Gap of a frustration-free condensate with 4 modes

N bosons with annihilators a, b, c, d have the Hamiltonian H/N, where H = 2B₁†B₁ + 3B₂†B₂ + 3B₃†B₃ + 3B₄†B₄ + 2B₅†B₅ + 3B₆†B₆ and
B₁ = 4a² − b²
B₂ = a² − c²
B₃ = ab − bd
B₄ = ab − 2d²
B₅ = 4ac − b²
B₆ = bc − 2cd
Bound the least nonzero level Δ as N → ∞.

All bounds are rounded outwards (lower ones down, upper ones up). The percentage width comes from the printed bounds.

H is a sum of positive terms hᵢⱼ, one for each pair of particles. On monomials in the creation operators it acts by differentiation, and is an integer matrix. Two particles: H = [[70,0,−16,−6], [0,32,−16,0], [−16,−8,8,0], [−6,0,0,6]] on a²,ac,b²,c²; H = [[6,−3,−12], [−3,3,0], [−6,0,24]] on ab,bd,d²; H = [[3,−6], [−6,12]] on bc,cd; and H = 0 on any other pair. So a pair term has norm at most 74.554.

Upper bounds. A condensate φ on which every B vanishes has zero energy. Move one boson to an eigenvector of the weighted sum of ∇B∇Bᵀ/|φ|². That state is an eigenstate of H/N up to an error of order 1/√N, so each nonzero eigenvalue x is at least Δ. For example, by amplitudes a:b:c:d,
1:2:1:1 has [[196,−90,20,−36], [−90,70,−32,−18], [20,−32,44,0], [−36,−18,0,72]]/7, x(49x³ − 2674x² + 36600x − 133776) = 0, so Δ ≤ 5.986.

Lower bounds. H² sums products of pair terms that coincide (≥ 0), share one particle (T) or are disjoint (R ≥ 0). If T + tR ≥ κH for n particles and some fixed t, averaging over the n-subsets of N particles gives T + tR(n − 3)/(N − 3) ≥ κH(N − 2)/(n − 2). For large N the left side is at most H², so Δ ≥ κ/(n − 2).

Lower bounds on Δ as n grows. Knabe's version uses only the n-particle gap ε and the pair term's norm, and the other columns are κ/(n − 2):
n | largest matrix | gap ε of H ≥ | Knabe (ε − 74.554)/(n − 2) | t = 0 | t = 1 | t = 100 | seconds
3 | 20 | 2.332 | none | fails (≈ −37) | fails (≈ −37) | fails (≈ −37) | 0.01
4 | 35 | 6.618 | none | fails (≈ −17) | fails (≈ −16) | fails (≈ −12) | 0.02
5 | 56 | 12.87 | none | fails (≈ −9.8) | fails (≈ −7.8) | 4.73 | 0.03
7 | 120 | 29.49 | none | fails (≈ −4.5) | fails (≈ −1.9) | 5.63 | 0.05
10 | 286 | 48.19 | none | fails (≈ −1.2) | 1.15 | 5.81 | 0.3

So 5.81 ≤ Δ ≤ 5.986, a width of 2.9% of the upper bound. A worst state (uncertified) at n = 10, t = 100 has mean composition 13:52:21:14%, against 14.3:57.1:14.3:14.3% for the best condensate above.